Temple and Lehmann bounds for the Hellmann pseudopotential in the p wave

In the continuum in three dimensions, H = −½∇² + V(r) in atomic units, with V(r) = −1/r + 5e^(−0.5r)/r. Bound the lowest level E with ℓ = 1, using N-term polynomials in r times r² e^(−0.2r) or in r² times r² e^(−0.01r²) as reduced radial functions. Errors are relative to the binding energy.

Bounds are rounded outwards (lower ones down, upper ones up), and Temple's parameter ρ is rounded down. Errors and the gap come from the printed numbers.

Temple's bound, E ≥ ⟨H⟩ − σ²/(ρ − ⟨H⟩) with σ² = ⟨H²⟩ − ⟨H⟩², follows from (H − E)(H − ρ) ≥ 0. It needs a ρ above ⟨H⟩ and no higher than the rest of this sector's spectrum. Interval arithmetic shows V + 1/r² ≥ −0.03137 + 0.006561/sinh²(0.081r) − 0.1196516448 sech²(0.081r). That Pöschl–Teller potential, a constant plus ½[α²s(s − 1)/sinh²(αr) − α²b(b + 1) sech²(αr)] with α = 0.081, s = 2 and b = 5.56, adds ½[−α²(b − s − 2n)²] to that constant for n nodes. It therefore has its second level at −0.03137 + ½[−(0.081·1.56)²] ≈ −0.03935, so take ρ = −0.04. For reference, node counting gives −0.06736717 < E < −0.06736716. The tables give the N-term Ritz upper bound, that state's variance and Temple bound, and Lehmann's lower bound. Brackets give errors from the middle of the node count's interval.

For u = r² e^(−0.2r), Hu/u = −0.6/r − 0.02 + 5e^(−0.5r)/r. ⟨1/r⟩ = 0.1 and ⟨e^(−0.5r)/r⟩ = 128/32805 ≈ 0.00390184, so ⟨H⟩ ≈ −0.0604908. The square is 0.36/r² + 0.024/r + 0.0004 − 6e^(−0.5r)/r² − 0.2e^(−0.5r)/r + 25e^(−r)/r², so ⟨H²⟩ ≈ 0.0048000 + 0.0024000 + 0.0004000 − 0.0070233 − 0.0007804 + 0.0077745 ≈ 0.007571 and σ² ≈ 0.003912. Temple subtracts 0.003912/0.02049 ≈ 0.1909.
With u normalized and ru added, the matrices of 1, H and H² are S ≈ [[1, 12.5], [12.5, 187.5]], H ≈ [[−0.0604908, −0.763292], [−0.763292, −10.2683]] and G ≈ [[0.00757085, 0.0509767], [0.0509767, 0.609261]]. From the unrounded entries, Ritz's equation is λ² + 0.0808961λ + 0.00123269 ≈ 0. Lehmann's bound, the best Temple bound in the span, is the root below ρ of det(G − ρH − λ(H − ρS)), here λ² − 0.600241λ − 0.0479959 ≈ 0.
N | Ritz | its σ² | its Temple bound | Lehmann
1 | −0.06049 (10%) | 0.00391 | −0.252 (274%) | −0.252 (274%)
2 | −0.0605 (10%) | 0.00342 | −0.228 (238%) | −0.0715 (6.1%)
3 | −0.06414 (4.8%) | 0.0007905 | −0.0969 (44%) | −0.0696 (3.3%)
4 | −0.06646 (1.3%) | 0.000134 | −0.0716 (6.3%) | −0.0695 (3.2%)
6 | −0.067194 (0.26%) | 0.0003972 | −0.0819 (22%) | −0.0692 (2.7%)
8 | −0.06725 (0.17%) | 0.000185 | −0.0741 (10%) | −0.06820 (1.2%)
At N = 8 (80 ms), the Ritz state's innermost 1% of probability carries 94% of σ², and its outermost 1% carries 1%. The node count's ρ = −0.0361 would take Lehmann's bound to −0.0673690 (0.0027%).

For u = r² e^(−0.01r²), Hu/u = −1/r + 0.05 − 0.0002r² + 5e^(−0.5r)/r. ⟨1/r⟩ = 2√2/(15√π) ≈ 0.1063846, ⟨r²⟩ = 125 and ⟨e^(−0.5r)/r⟩ ≈ 0.003064903, so ⟨H⟩ ≈ −0.0660601. The square is 1/r² − 0.1/r + 0.0025 + 0.0004r − 0.00002r² + 0.00000004r⁴ − 10e^(−0.5r)/r² + 0.5e^(−0.5r)/r − 0.002r e^(−0.5r) + 25e^(−r)/r², so ⟨H²⟩ ≈ 0.013333333 − 0.010638461 + 0.002500000 + 0.004255384 − 0.002500000 + 0.000875000 − 0.007279054 + 0.001532452 − 0.000205940 + 0.003460352 ≈ 0.00533307 and σ² ≈ 0.0009691. Temple subtracts 0.0009691/0.02606 ≈ 0.03719.
Adding r²u gives S ≈ [[1, 125], [125, 21875]], H ≈ [[−0.0660601, −8.24861], [−8.24861, −1205.92]] and G ≈ [[0.00533307, 0.554459], [0.554459, 74.6258]]. From the unrounded entries, Ritz's equation is λ² + 0.0942133λ + 0.00185979 ≈ 0. Lehmann's is λ² − 0.0618633λ − 0.0106740 ≈ 0.
N | Ritz | its σ² | its Temple bound | Lehmann
1 | −0.0660 (2.0%) | 0.000969 | −0.1033 (53%) | −0.1033 (53%)
2 | −0.0660 (2.0%) | 0.000977 | −0.1036 (54%) | −0.0770 (14%)
3 | −0.0660 (2.0%) | 0.00103 | −0.1057 (57%) | −0.0768 (14%)
4 | −0.0663 (1.6%) | 0.000841 | −0.0983 (46%) | −0.0724 (7.5%)
6 | −0.06669 (1.0%) | 0.000559 | −0.0877 (30%) | −0.0711 (5.5%)
8 | −0.06698 (0.57%) | 0.000353 | −0.0801 (19%) | −0.0705 (4.7%)
At N = 8 (2.2 s), the Ritz state's innermost 1% of probability carries 83% of σ², and its outermost 1% carries 2%.

With ρ = −0.04, the tables give at best −0.06820 ≤ E ≤ −0.06725, a gap of 1.4%.